The saturation field of a Heisenberg magnet on the infinite square bilayer with crossed bonds

Site i has spin sᵢ and spin vector Sᵢ (ħ = 1), for which its name also stands. Letters name the sites of a cell, subscripts give the cell's coordinates, and H is the sum of h over all translations. When −BΣᵢ Sᵢᶻ is added, the fully polarized state is a ground state exactly when B ≥ B*. Enclose B* for
  (a) h = a₀₀·a₁₀ + a₀₀·a₀₁ + b₀₀·b₁₀ + b₀₀·b₀₁ + a₀₀·b₁₀ + a₁₀·b₀₀ + a₀₀·b₀₁ + a₀₁·b₀₀ + 2a₀₀·b₀₀, with all spins 3/2
  (b) h = a₀₀·a₁₀ + a₀₀·a₀₁ + b₀₀·b₁₀ + b₀₀·b₀₁ + a₀₀·b₁₀ + a₁₀·b₀₀ + a₀₀·b₀₁ + a₀₁·b₀₀ + 2a₀₀·b₀₀, with all spins 1/2
  (c) h = a₀₀·a₁₀ + a₀₀·a₀₁ + b₀₀·b₁₀ + b₀₀·b₀₁ + a₀₀·b₁₀ + a₁₀·b₀₀ + a₀₀·b₀₁ + a₀₁·b₀₀ + 3a₀₀·b₀₀, with all spins 3/2
  (d) h = a₀₀·a₁₀ + a₀₀·a₀₁ + b₀₀·b₁₀ + b₀₀·b₀₁ + a₀₀·b₁₀ + a₁₀·b₀₀ + a₀₀·b₀₁ + a₀₁·b₀₀ + 2a₀₀·b₀₀, with all spins 2

(a) Put nᵢ = sᵢ − Sᵢᶻ ≥ 0 and let J be the couplings. Counted from the polarized state, the energy is Σ Jnᵢnⱼ + Σ (B − Σⱼ Jsⱼ)nᵢ plus the transverse exchange. With |A|² = A†A, that exchange is the cross part of W/2, where
  W = |a₀₀⁺ + a₁₀⁺|² + |b₀₀⁺ + b₁₀⁺|² + |a₀₀⁺ + b₁₀⁺|² + |b₀₀⁺ + a₁₀⁺|² + |a₀₀⁺ + b₀₀⁺ + a₀₁⁺ + b₀₁⁺|² + translates.
The rest of W is Σ κᵢSᵢ⁻Sᵢ⁺, and Sᵢ⁻Sᵢ⁺ = nᵢ(2sᵢ + 1 − nᵢ) ≤ 2sᵢnᵢ. Both W and Σ Jnᵢnⱼ are nonnegative and can be dropped. So no number of flips lowers the energy once B ≥ Σⱼ Jsⱼ + κᵢsᵢ at every site:
site | Σⱼ Jsⱼ | κᵢ | field
a | 15 | 1 + 1 + 1 + 1 + 1 + 1 = 6 | 24
b | 15 | 1 + 1 + 1 + 1 + 1 + 1 = 6 | 24
So B* ≤ 24.

One magnon, made by Σ uᵢSᵢ⁻, lowers the energy if B < Σ Jsᵢsⱼ(uᵢ − uⱼ)²/Σ sᵢuᵢ². With u = (1, 1), changing sign from cell to cell along x and y,
  B* ≥ [18·2²]/[3·1²] = 24. The bounds meet, so B* = 24.

(b) Now
  W = |a₀₀⁺ + a₁₀⁺|² + |b₀₀⁺ + b₁₀⁺|² + |a₀₀⁺ + b₁₀⁺|² + |b₀₀⁺ + a₁₀⁺|² + |a₀₀⁺ + b₀₀⁺ + a₀₁⁺ + b₀₁⁺|² + translates.
It is enough that B reach these fields:
site | Σⱼ Jsⱼ | κᵢ | field
a | 5 | 1 + 1 + 1 + 1 + 1 + 1 = 6 | 8
b | 5 | 1 + 1 + 1 + 1 + 1 + 1 = 6 | 8
So B* ≤ 8.

With u = (1, 1), changing sign from cell to cell along x and y,
  B* ≥ [2·2²]/[1²] = 8. The bounds meet, so B* = 8.

(c) Now
  W = (1/2)|a₀₀⁺ + a₁₀⁺|² + (1/2)|b₀₀⁺ + b₁₀⁺|² + (1/2)|a₀₀⁺ + b₁₀⁺|² + (1/2)|b₀₀⁺ + a₁₀⁺|² + (1/2)|a₀₀⁺ + b₀₀⁺ + a₁₀⁺ + b₁₀⁺|² + |a₀₀⁺ + b₀₀⁺ + a₀₁⁺ + b₀₁⁺|² + translates.
It is enough that B reach these fields:
site | Σⱼ Jsⱼ | κᵢ | field
a | 33/2 | 1/2 + 1/2 + 1/2 + 1/2 + 1/2 + 1/2 + 1 + 1 = 5 | 24
b | 33/2 | 1/2 + 1/2 + 1/2 + 1/2 + 1/2 + 1/2 + 1 + 1 = 5 | 24
So B* ≤ 24.

With u = (1, 1), changing sign from cell to cell along x and y,
  B* ≥ [18·2²]/[3·1²] = 24. The bounds meet, so B* = 24.

(d) Now
  W = |a₀₀⁺ + a₁₀⁺|² + |b₀₀⁺ + b₁₀⁺|² + |a₀₀⁺ + b₁₀⁺|² + |b₀₀⁺ + a₁₀⁺|² + |a₀₀⁺ + b₀₀⁺ + a₀₁⁺ + b₀₁⁺|² + translates.
It is enough that B reach these fields:
site | Σⱼ Jsⱼ | κᵢ | field
a | 20 | 1 + 1 + 1 + 1 + 1 + 1 = 6 | 32
b | 20 | 1 + 1 + 1 + 1 + 1 + 1 = 6 | 32
So B* ≤ 32.

With u = (1, 1), changing sign from cell to cell along x and y,
  B* ≥ [32·2²]/[4·1²] = 32. The bounds meet, so B* = 32.